Completing the square for a linear-plus-quartic potential on the line

(a) A particle on the line has H = −d²/dx² + V with V = x⁴/4 + 9|x| (ħ²/2m = 1). E₀ is its lowest energy. Bound E₀ from below by factorizing H, and from above by a trial state.
(b) E₀ is its lowest energy among odd states. The rest is as in (a).

Bounds are rounded outwards (lower ones down, upper ones up). Gaps, and the percentages by which bounds miss, come from the rounded numbers as printed.

(a) The ground state has no node, so work among even states. By symmetry all formulas are written for x > 0.

For real W(x), integrating ‖ψ′ + Wψ‖² by parts gives H = A†A + U, with A = d/dx + W and U = V + W′ − W² (W(0) = 0 leaves no boundary term). As A†A ≥ 0, E₀ ≥ inf U, and a number lies under U if the difference can be written with no negative term.

With W = ax, U = x⁴/4 − a²x² + 9x + a, and inf U is largest near a = 2.27. For W = 2x,
  W′ = 2 and W² = 4x²
  U = x⁴/4 − 4x² + 9x + 2
  U − 2 = x⁴/4 − 4x² + 9x = x(x − 3)²(x/4 + 1/2) + x(x − 13/8)² + 119x/64 ≥ 0
so E₀ ≥ 2.

With W = bx² + ax, U = (1/4 − b²)x⁴ − 2abx³ − a²x² + (2b + 9)x + a, and inf U is largest near a = 3.18 and b = −0.500. For W = 3x − x²/2,
  W′ = 3 − x and W² = x⁴/4 − 3x³ + 9x²
  U = 3x³ − 9x² + 8x + 3
  U − 3 = 3x³ − 9x² + 8x = 3x(x − 3/2)² + 5x/4 ≥ 0
so E₀ ≥ 3.

Upper bound. The mean energy of any trial state is at least E₀. The state ψ = e^(−a²x²/2) has ⟨xⁿ⁺²⟩/⟨xⁿ⟩ = (n + 1)/(2a²) and ⟨x⟩ = 1/(√π·a), and kinetic energy a²/2. So ⟨H⟩ = a²/2 + 3/(16a⁴) + 9/(√π·a), which has a minimum near a = 1.73, and a = 5/3 gives E₀ ≤ 25/18 + 243/10000 + 27/(5√π) < 4.46.

So 3.00 ≤ E₀ ≤ 4.46, a gap of 33% of the zero-point energy. Numerically (uncertified) E₀ ≈ 4.432. On the same scale the lower bounds 2.00 and 3.00 miss it by 55% and 32%, and the upper by 0.63%. In the numerical state, and for the last W, ⟨A†A⟩ makes up 2% of E₀ − 3 and ⟨U − 3⟩ the other 98%.

(b) Writing ψ = xf(|x|) makes f a radial function in 3 dimensions, with ∇²f = f″ + 2f′/x and weight x². Below, x stands for |x|.

For real W(x), integrating ‖f′ + Wf‖² by parts gives H = A†A + U, with A = d/dx + W and U = V + div W − W², where div W = W′ + 2W/x (it is enough to treat f that vanish near x = 0).

With W = a, U = x⁴/4 + 9x − a² + 2a/x, and inf U is largest near a = 1.66. For W = 2,
  div W = 4/x and W² = 4
  U = x⁴/4 + 9x − 4 + 4/x
  x(U − 8) = x⁵/4 + 9x² − 12x + 4 = 9(x − 2/3)² + x⁵/4 ≥ 0
so E₀ ≥ 8.

With W = bx + a, U = x⁴/4 − b²x² + (9 − 2ab)x + 3b − a² + 2a/x, and inf U is largest near a = 0.493 and b = 1.87. For W = 37x/20 + 1/2,
  div W = 111/20 + 1/x and W² = 1369x²/400 + 37x/20 + 1/4
  U = x⁴/4 − 1369x²/400 + 143x/20 + 53/10 + 1/x
  x(U − 401/40) = x⁵/4 − 1369x³/400 + 143x²/20 − 189x/40 + 1 = (x − 1/2)²[(x − 2)²(x/4 + 217/500) + (102/125)(x − 49/32)²] + (2601/12800)(x − 67/102)² ≥ 0
so E₀ ≥ 401/40 = 10.025.

With W = kx² + bx + a, U = (1/4 − k²)x⁴ − 2bkx³ − (2ak + b²)x² + (−2ab + 4k + 9)x + 3b − a² + 2a/x, and inf U is largest near a = 0.189, b = 2.53 and k = −0.393. For W = −2x²/5 + 63x/25 + 1/5,
  div W = −8x/5 + 189/25 + 2/(5x) and W² = 4x⁴/25 − 252x³/125 + 3869x²/625 + 126x/125 + 1/25
  U = 9x⁴/100 + 252x³/125 − 3869x²/625 + 799x/125 + 188/25 + 2/(5x)
  x(U − 2043/200) = 9x⁵/100 + 252x⁴/125 − 3869x³/625 + 799x²/125 − 539x/200 + 2/5 = (x − 5/12)²[(x − 1)²(9x/100 + 3177/1400) + (3/1750)(x − 9/2)²] + 19x³/40000 + 239x²/48000 ≥ 0
so E₀ ≥ 2043/200 = 10.215.

Upper bound. The state f = e^(−a²x²/2) has ⟨xⁿ⁺²⟩/⟨xⁿ⟩ = (n + 3)/(2a²) and ⟨x⟩ = 2/(√π·a), and kinetic energy 3a²/2. So ⟨H⟩ = 3a²/2 + 15/(16a⁴) + 18/(√π·a), which has a minimum near a = 1.55, and a = 25/16 gives E₀ ≤ 1875/512 + 12288/78125 + 288/(25√π) < 10.319.

So 10.215 ≤ E₀ ≤ 10.319, a gap of 1.0% of the height above the bottom of the well. Numerically (uncertified) E₀ ≈ 10.3012. On the same scale the lower bounds 8.000, 10.025 and 10.215 miss it by 22%, 2.7% and 0.84%, and the upper by 0.17%. In the numerical state, and for the last W, ⟨A†A⟩ makes up 4% of E₀ − 2043/200 and ⟨U − 2043/200⟩ the other 96%.